Exactly solvable pieces for the spin-5/2 Heisenberg model on a six-coordinated hexagonal net, J = (1, 2/3)

Spins 5/2 sit on an infinite six-coordinated hexagonal net. Its 3D cell has six sites (A1 to A6), and A3(0,1,0) is A3 shifted by (0,1,0) cells. Each cell's 18 bonds form two symmetry classes:
class 1, J₁ = 1: A1–A2, A1–A6, A2–A6, A3–A4, A3–A5, A4–A5 (making triangles)
class 2, J₂ = 2/3: A1–A3(0,1,0), A1–A3(0,1,1), A1–A4(−1,0,0), A1–A4(−1,0,1), A2–A3, A2–A3(0,0,1), A2–A5(−1,0,0), A2–A5(−1,0,1), A4–A6, A4–A6(0,0,−1), A5–A6(0,−1,0), A5–A6(0,−1,−1) (making one-dimensional strands)
H = Σ J Sᵢ·Sⱼ counts each bond once, with ħ = 1. Bound the ground-state energy per site, e.

Decimal bounds are rounded outwards (lower ones down, upper ones up). Gaps and percentages come from the printed numbers.

Let cₖ be the mean of ⟨S·S⟩ over class k. The classes have 1 and 2 bonds per site, so e = c₁ + (4/3)c₂. An operator inequality on a small piece, averaged over its symmetry copies, constrains c₁ and c₂ in any state. Minimizing e under such constraints gives a lower bound. A piece's sites are numbered as listed, and a sum of spins shares its letter with its quantum number.

Single bonds allow −35/4 ≤ c₁, c₂ ≤ 25/4, so e ≥ −245/12, with the optimum c = (−35/4, −35/4).

Stars.
(a) On the four-arm star {A1, A2, A6, A3(0,1,0), A4(−1,0,0)}, K = S₂+S₃+S₄+S₅ and T = S₁+K give S₁·K = (1/2)T(T+1) − (1/2)K(K+1) − 35/8, with minimum −55/2 at (K, T) = (10, 15/2) (next −25 at (9, 13/2), then −45/2 at (8, 11/2)). Its bonds 1–2, 1–3 (class 1) and 1–4, 1–5 (class 2) give 2c₁ + 2c₂ ≥ −55/2, which the last optimum's −35 violates.
(b) On the six-arm star {A1, A2, A6, A3(0,1,0), A4(−1,0,0), A3(0,1,1), A4(−1,0,1)}, K = S₂+…+S₇ and T = S₁+K give S₁·K = (1/2)T(T+1) − (1/2)K(K+1) − 35/8, with minimum −40 at (K, T) = (15, 25/2) (next −75/2 at (14, 23/2), then −35 at (13, 21/2)). Its bonds 1–2, 1–3 (class 1) and 1–4, 1–5, 1–6, 1–7 (class 2) give 2c₁ + 4c₂ ≥ −40, which the last optimum's −105/2 violates.
By (a) and (b), e = (1/3)(2c₁ + 2c₂) + (1/6)(2c₁ + 4c₂) ≥ −55/6 − 20/3 = −95/6, now at c = (−15/2, −25/4).

Simplices.
(c) On the triangle {A1, A2, A6}, T = S₁+S₂+S₃ gives S₁·S₂ + S₁·S₃ + S₂·S₃ = (1/2)T(T+1) − 105/8, with minimum −51/4 at T = 1/2 (next −45/4 at 3/2, then −35/4 at 5/2). Its three bonds of class 1 give 3c₁ ≥ −51/4, which the last optimum's −45/2 violates.
The new optimum also rests on a piece of an earlier kind.
(d) The four-arm star {A1, A3(0,1,0), A4(−1,0,0), A3(0,1,1), A4(−1,0,1)} has the levels of (a). Its four bonds of class 2 give 4c₂ ≥ −55/2, which the last optimum's −25 satisfies.
By (d) and (c), e = (1/3)(4c₂) + (1/3)(3c₁) ≥ −55/6 − 17/4 = −161/12, now at c = (−17/4, −55/8).

Complete multipartite pieces gain nothing, as c = (−17/4, −55/8) still satisfies both inequalities kept for these pieces: 4c₂ ≥ −30, from equal weights on the square {A1, A1(0,0,1), A3(0,1,1), A4(−1,0,1)} (opposite corners first); and 2c₁ + 2c₂ ≥ −30, from equal weights on the square {A1, A5(−1,0,0), A2, A4(−1,0,0)} (opposite corners first).

Pieces with weighted inner bonds.
(e) On the 7-site piece {A1, A3(0,1,0), A4(−1,0,0), A3(0,1,1), A4(−1,0,1), A2, A6}, K = S₆+S₇, L = S₂+S₃+S₄+S₅+K and T = S₁+L give 6S₁·L + 5S₆·S₇ = 3T(T+1) − 3L(L+1) + (5/2)K(K+1) − 70, with minimum −895/4 at (K, L, T) = (2, 12, 19/2) and (3, 13, 21/2) (next −875/4 at (1, 11, 17/2) and (4, 14, 23/2)). Its bonds 1–6, 1–7, 6–7 (class 1) and 1–2, 1–3, 1–4, 1–5 (class 2), counted with their weights, give 17c₁ + 24c₂ ≥ −895/4, which the last optimum's −949/4 violates.
By (c) and (e), e = (1/54)(3c₁) + (1/18)(17c₁ + 24c₂) ≥ −17/72 − 895/72 = −38/3, now at c = (−17/4, −101/16).

Trial states give upper bounds.
Point the spins in a plane, with A1 at 0°, A2 at 120°, A3 at 300°, A4 at 60°, A5 at 180°, A6 at 240°, and turn them by 240°, 240° and 0° per cell along the three axes. Then c₁ = (25/4)cos 120° and c₂ = (25/4)cos 180°, so e ≤ −275/24 < −11.4583.
Put A3 and A6 down and A1, A2, A4 and A5 up, reversing with each step along the first axis. Then 4 of 6 and 12 of 12 bonds are antiparallel, so c = (−25/12, −25/4) and e ≤ −125/12 < −10.4166.
On each antiparallel bond, with i up and j down, now apply exp(−2iθ SˣᵢSʸⱼ), and write s = sin θ, u = cos θ. These gates commute, and a partner of spin S shortens a site's mean spin by u^(2S). Summing 2S over a site's partners gives m = 25 (A1, A2, A4, A5) and 30 (A3, A6). With g = uᵐ⁻¹, a gated bond's ⟨S·S⟩ is multiplied by gᵢgⱼ + s(gᵢ + gⱼ), and any other's by u^(2S) for each partner that its ends don't share:
  c₁ = (25/12)u⁴⁰ − (25/6)u⁵³ − (25/6)su²⁴ − (25/6)su²⁹
  c₂ = −(25/12)u⁴⁸ − (25/6)u⁵³ − (25/3)su²⁴ − (25/6)su²⁹
At s = 0.04, c ≈ (−2.3022, −6.4882) and e ≤ −10.9531.

Each row keeps the pieces above it, except in the last column. Gaps run from the exact fractions above to the −275/24 of the coplanar state, relative to its magnitude.
pieces added | inequalities kept for these pieces (the strongest for each left side) | e ≥ | gap | e ≥ from these and single bonds
single bonds | 4 | −20.4167 | 78% | −20.4167
stars | 6 | −15.8334 | 38% | −15.8334
simplices | 1 | −13.4167 | 17% | −15.9167
complete multipartite pieces | 2 | −13.4167 | 17% | −17.5000
pieces with weighted inner bonds | 30 | −12.6667 | 11% | −12.6716
The last column also rests on:
  17c₁ + 6c₂ ≥ −445/4, from weights 6 (1–2, 1–3, 1–4) and 5 (3–4) on the tailed triangle {A1, A3(0,1,0), A2, A6}
  for simplices, e = (4/3)c₂ + (1/3)(3c₁) ≥ −35/3 − 17/4 = −191/12
  for complete multipartite pieces, e = (1/12)(4c₂) + (1/2)(2c₁ + 2c₂) ≥ −5/2 − 15 = −35/2
  for pieces with weighted inner bonds, e = (2/459)(17c₁ + 6c₂) + (25/459)(17c₁ + 24c₂) ≥ −445/918 − 22375/1836 = −2585/204
Of the inequalities kept in all rows together, 31 aren't printed above, as no bound in the table needs them.

So −12.6667 ≤ e ≤ −11.4583. The coplanar state, with c = (−25/8, −25/4), leaves slack 27/8 in (c) and 165/8 in (e). Multiplied by 1/54 and 1/18, that is 5% and 95% of the gap of 29/24. With e ≤ −275/24, single bonds and the lettered inequalities force −4.250 ≤ c₁ ≤ −2.291; −6.875 ≤ c₂ ≤ −5.406.

Varying J₂ alone needs no new inequality. The bound is then a broken line:
J₂ | optimal c | e ≥
0 to 12/17 | (−17/4, −101/16) | −17/4 − (101/8)J₂
12/17 to 2 | (−235/68, −55/8) | −235/68 − (55/4)J₂